Delsarte–Yudin bounds for 32 axes on ℝP¹⁵ with the Coulomb repulsion 1/r

N = 32 undirected axes in ℝ¹⁶ act as classical particles. Two at an angle θ have the distance r = sin θ. The energy E sums 1/r over all 496 pairs, and E₀ is its minimum.

Bounds are rounded outwards (lower ones down, upper ones up). Gaps come from the printed bounds.

With t = cos²θ, a pair has f(t) = 1/(1 − t)^(1/2). The zonal polynomials of ℝP¹⁵ are P₁ = (16t − 1)/15, P₂ = (120t² − 36t + 1)/85, P₃ = (704t³ − 440t² + 60t − 1)/323, P₄ = (18304t⁴ − 18304t³ + 5280t² − 440t + 5)/4845, … By the addition theorem, each structure factor S_k = 1 + (1/16) Σ_pairs P_k(t) is a sum of squares. For h = Σ c_k P_k,
E = 512 c₀ − 16 h(1) + Σ_pairs (f − h) + 16 Σ_(k≥1) c_k S_k,
so E₀ ≥ 512 c₀ − 16 h(1) if h ≤ f and c₁, c₂, … ≥ 0.

Where should h touch f? The uniform moments are ⟨t^j⟩ = 1/16, 1/96, … If S₁ to S_m vanished, a particle's 31 partners would have Σ t^j = 32⟨t^j⟩ − 1 = 1, −2/3, … up to j = m. Rule m, the Gauss or Radau quadrature for these sums, puts w partners at each root t of a polynomial. As f's derivatives are nonnegative, its Hermite interpolant there is an h ≤ f. Each has c_k ≥ 0, and proves E₀ ≥ 16 Σ w f. The last column is the rule's own 1 + Σ w P_(m+1)(t), which no real configuration can make negative. All entries are calculated from the unrounded t and w.
m | polynomial | t (w) | f(t) | lower bound | S_(m+1)
1 | 31t − 1 | 1/31 (31) | 1.017 | 504.1989 | 0.99
At m = 2, the rule has a root outside (0, 1). Rule 1 has S₃ = 1.0, S₄ = 0.97, S₅ = 1.0, S₆ = 0.99, S₇ = 1.0, and nothing negative up to k = 12, so by duality those degrees add nothing.

The tangent at t = 0.03 is, to 7 decimals,
h = 1.0153462 + 0.5233743(t − 0.03)
= 0.9996449 + 0.5233743t
= 1.0323558 + 0.4906634 P₁.
Here f − h = (t − 0.03)² f⁽²⁾(ξ)/2 ≥ 0, h(1) = 1.5230192 and E₀ ≥ 504.197.

The best of 1000 numerical descents has, numerically, 32 inequivalent sites, with t from 0.0002 to 0.057. Its verified energy gives 504.1989 ≤ E₀ ≤ 504.2210. Random positions average 514.019, so the correlation energy (the amount that the upper bound saves) is 9.798. Relative to the correlation energy, the gap is 0.23% at degree 1.

Of the remaining gap of 0.0221, Σ (f − h) supplies 95.9% (all shares are uncertified, and from unrounded values). Here the trial's pairs are assigned to the relaxed optimum's nearest shell in t:
r | partners, relaxed | partners, trial | share of gap
0.984 | 31.0 | 31 | 95.9%
The S_k supply 4.1%. Forbidding P_k at degree 1 adds the last column to the relative gap. A 0 means zero within the solvers' tolerance.
k | c_k | relaxed S_k | trial S_k | share of gap | loss
1 | 0.492 | 0 | 0.00011 | 4.1% | 84%

No slack term can exceed the gap, so a ground state has every r ≥ 0.86 (by interval bounds on the last f − h; the trial's least is 0.971) and S₁ ≤ 0.0221/(16c₁) ≤ 0.0029.